The vorticity at which a superconducting ring nucleates in a non-uniform field

The linearized Ginzburg–Landau operator H = (−i∇ − A)² acts on the continuum ring 2/3 < r < 1, with ψ = 0 at r = 2/3 and ∂ψ/∂r = 0 at r = 1. The field is B = −2 + 12r², in the hole too, so A_φ = −r + 3r³. Which angular factor e^(imφ) has the lowest level E, and what is E?

Bounds are rounded outwards (lower ones down, upper ones up). Gaps come from the printed numbers.

The enclosed flux is Φ = −r² + 3r⁴ quanta, and sector m has the potential (m − Φ)²/r². Since 4/27 ≤ Φ ≤ 2, any m < 0 or m > 2 has a higher potential everywhere than the nearer of those two, and can't be lowest. Put r = 2/3 + (1/3)x and call the radial function f(x). For f > 0 obeying the boundary conditions, a sector's lowest level lies within the range of Hf/f (Barta). When its numerator and denominator are expanded in x^j(1 − x)^(n − j), with n the larger degree, Hf/f is a weighted mean of the ratios of their coefficients. Numerical solutions suggest separating the sectors at 19.6.

m = 1: Hf = [−(2916 + 2916x + 729x²)f″ − (1458 + 729x)f′ + (529 − 920x − 566x² + 472x³ + 715x⁴ + 376x⁵ + 106x⁶ + 16x⁷ + x⁸)f]/(324 + 324x + 81x²), with f′(1) = 0.
  f = x(72 − 18x − 17x² + 3x⁴), f′ = 72 − 36x − 51x² + 15x⁴,
  Hf/f = (440496 + 348516x − 96608x² − 137018x³ − 482x⁴ + 3418x⁵ − 12989x⁶ − 5732x⁷ + 127x⁸ + 838x⁹ + 301x¹⁰ + 48x¹¹ + 3x¹²)/(23328 + 17496x − 5508x² − 6966x³ − 405x⁴ + 972x⁵ + 243x⁶).
The ratios are 440496/23328 ≈ 18.88, 5634468/297432 ≈ 18.94, 32809804/1726596 ≈ 19.00, 114974402/6032394 ≈ 19.06, 269969656/14123241 ≈ 19.12, 447357066/23335452 ≈ 19.17, 536232945/27892107 ≈ 19.23, 468238860/24292386 ≈ 19.28, 295366374/15295959 ≈ 19.31, 131088672/6789096 ≈ 19.31, 38770812/2016009 ≈ 19.23, 6837534/359640 ≈ 19.01, 540918/29160 ≈ 18.55, all below 19.6.

m = 0: Hf = [−(1458 + 729x)f″ − 729f′ + (8 + 76x + 246x² + 329x³ + 220x⁴ + 78x⁵ + 14x⁶ + x⁷)f]/(162 + 81x).
  f = x(20 − 5x − 6x² + 2x³), f′ = 20 − 10x − 18x² + 8x³,
  Hf/f = (67228 + 5854x − 18836x² + 4910x³ + 1431x⁴ − 1022x⁵ − 772x⁶ − 78x⁷ + 67x⁸ + 22x⁹ + 2x¹⁰)/(3240 + 810x − 1377x² − 162x³ + 162x⁴).
The ratios are 67228/3240 ≈ 20.75, 678134/33210 ≈ 20.42, 3059110/151713 ≈ 20.16, 8132326/406782 ≈ 19.99, 14118009/708912 ≈ 19.92, 16734918/838998 ≈ 19.95, 13724397/682830 ≈ 20.10, 7691364/377298 ≈ 20.39, 2818152/135432 ≈ 20.81, 608958/28512 ≈ 21.36, 58806/2673 ≈ 22.00, all above 19.6.

m = 2: Hf = [−(2916 + 2916x + 729x²)f″ − (1458 + 729x)f′ + (2500 − 2000x − 1700x² + 40x³ + 661x⁴ + 376x⁵ + 106x⁶ + 16x⁷ + x⁸)f]/(324 + 324x + 81x²).
  f = x(96 − 24x − 14x² − 9x³ + 6x⁴), f′ = 96 − 48x − 42x² − 36x³ + 30x⁴,
  Hf/f = (624912 + 439092x − 40850x² − 238544x³ + 9946x⁴ + 22972x⁵ − 18662x⁶ − 11981x⁷ − 1190x⁸ + 1054x⁹ + 478x¹⁰ + 87x¹¹ + 6x¹²)/(31104 + 23328x − 4536x² − 9396x³ − 2106x⁴ + 1215x⁵ + 486x⁶).
The ratios are 624912/31104 ≈ 20.09, 7938036/396576 ≈ 20.02, 46033354/2304936 ≈ 19.97, 160983656/8071164 ≈ 19.95, 377806420/18954810 ≈ 19.93, 626443620/31434399 ≈ 19.93, 752083626/37725831 ≈ 19.94, 658355499/32995431 ≈ 19.95, 416755971/20860659 ≈ 19.98, 185855364/9292725 ≈ 20.00, 55326078/2767365 ≈ 19.99, 9841500/494505 ≈ 19.90, 787320/40095 ≈ 19.64, all above 19.6.

So the ground state has m = 1. Polynomials fitted to flatten Hf/f about the numerical energies, checked exactly, for it and for m = 2, which lies about 0.813 higher:
degree | E ≥ | E ≤ | m = 2 level ≥ | ≤ | E's gap/splitting | seconds
3 | 15.0 | 24.2 | 18.4 | 23.2 | 11 | 0.008
4 | 18.4 | 20.6 | 18.7 | 22.7 | 2.7 | 0.02
6 | 19.078 | 19.110 | 19.892 | 19.921 | 0.039 | 0.02
8 | 19.09419 | 19.09459 | 19.90680 | 19.90757 | 4.9e-4 | 0.03
11 | 19.09438670 | 19.09438723 | 19.9071786 | 19.9071804 | 6.5e-7 | 0.05

The candidate sectors' lowest levels are about 20.764 (m = 0), 19.094 (m = 1) and 19.907 (m = 2).

The lowest sector as B is scaled:
factor | m | lower | upper
0.3 | 0 | 18.9688 | 18.9689
0.55 | 1 | 19.0292 | 19.0293
0.85 | 1 | 18.9837 | 18.9838
1 | 1 | 19.0943 | 19.0944
1.1 | 1 | 19.2173 | 19.2174
So E is lower at factor 0.85 than at 0.55, although the field is stronger.